Barta's bound for the XXZ model on a 10-site fragment of the kagome lattice

For 10 spins 1/2, H = Σ (−SᵢˣSⱼˣ − SᵢʸSⱼʸ + 2 SᵢᶻSⱼᶻ) over 13 bonds: 1–2, 1–3, 2–3, 3–5, 3–6, 4–5, 4–7, 5–6, 5–7, 6–8, 8–9, 8–10, 9–10. Bound the lowest energy E with total Sᶻ = 0, and the step from E to the lowest energy with Sᶻ = 1.

Bounds are rounded outwards (lower ones down, upper ones up) unless marked “about”, and the stars' minima are rounded down. Errors and the step's range come from the printed bounds.

Every exchange element is −1/2, though the graph has odd loops, so E ≥ min Hψ/ψ for any ψ > 0 on the 252 configurations with 5 spins down. If a counts antiparallel bonds, ψ = 1 has Hψ/ψ = 6.5 − 1.5a. As a is at most 9 and averages 13×2×5×5/(10×9) = 65/9, −7 ≤ E ≤ −4.333.

Take ψ = tᵃ with t = 1.51. Exchanging an antiparallel bond's spins adds −½t^(the change in a) to the diagonal energy. The worst configuration at each a:
a | configurations | down spins of the worst | Hψ/ψ
9 | 72 | {1,3,4,6,9} | −2.5 − ½(6 + 2t⁻¹ + t⁻²) ≥ −6.382
8 | 60 | {1,3,4,5,9} | −1.5 − ½(3t + 5) ≥ −6.265
7 | 40 | {1,3,5,6,9} | −0.5 − ½(4t² + 2 + t⁻¹) ≥ −6.392
6 | 36 | {1,2,4,7,9} | 0.5 − ½(4t² + t + 1) ≥ −5.316
5 | 24 | {1,3,4,5,6} | 1.5 − ½(t⁴ + 2t² + 2) ≥ −4.380
4 | 16 | {1,2,3,6,8} | 2.5 − ½(t⁴ + t³ + 2t) ≥ −3.331
3 | 4 | {1,2,3,5,6} | 3.5 − ½(t⁴ + 2t²) ≥ −1.380
So E ≥ −6.392. Raising t worsens the row a = 7, and lowering it a = 9. Numerically, those values of a hold 3.9% and 76% of the true state's weight.

For comparison, a star of d bonds with Sᶻ = m has its lowest level at −Δ/4 − ½√((d+1)²/4 + (Δ² − 1)m²) if |m| ≤ (d − 1)/2, where Δ = 2 is the zz coupling. Its polarized states, at Δd/4, lie higher. H is half the sum of the stars of 2, 3 and 4 bonds around every site, with the minima −0.5 − ½√(1.5² + 3×0.5²), −0.5 − ½√(2² + 3×1²) and −0.5 − ½√(2.5² + 3×1.5²), so E ≥ ½(−6×1.367 − 2×1.823 − 2×2.303) = −8.227.

The eigenvector certifies −6.06923 ≤ E ≤ −6.06922. Barta's and Rayleigh's bounds, each optimized, with parameters counted after symmetry and errors relative to that upper end:
  tᵃ (1 parameter): −6.383 (5.2%) and −5.912 (2.6%)
  a factor per bond (7 parameters): −6.223 (2.5%) and −6.050 (0.32%)
  + pairs at distance 2 (10 parameters): −6.088 (0.31%) and −6.06839 (0.014%)
  + all pairs (10 parameters): −6.088 (0.31%) and −6.06839 (0.014%)
Rayleigh's best t is about 1.748, and at its unrounded value Barta's bound is about −7.9.

With 4 spins down, such functions give [−5.885, −5.8199]. So by them alone the step lies between −5.885 + 6.06839 = 0.18339 and −5.8199 + 6.088 = 0.2681. That sector's eigenvector certifies [−5.82162, −5.82161], and the two eigenvectors narrow the difference to [0.2476, 0.24762].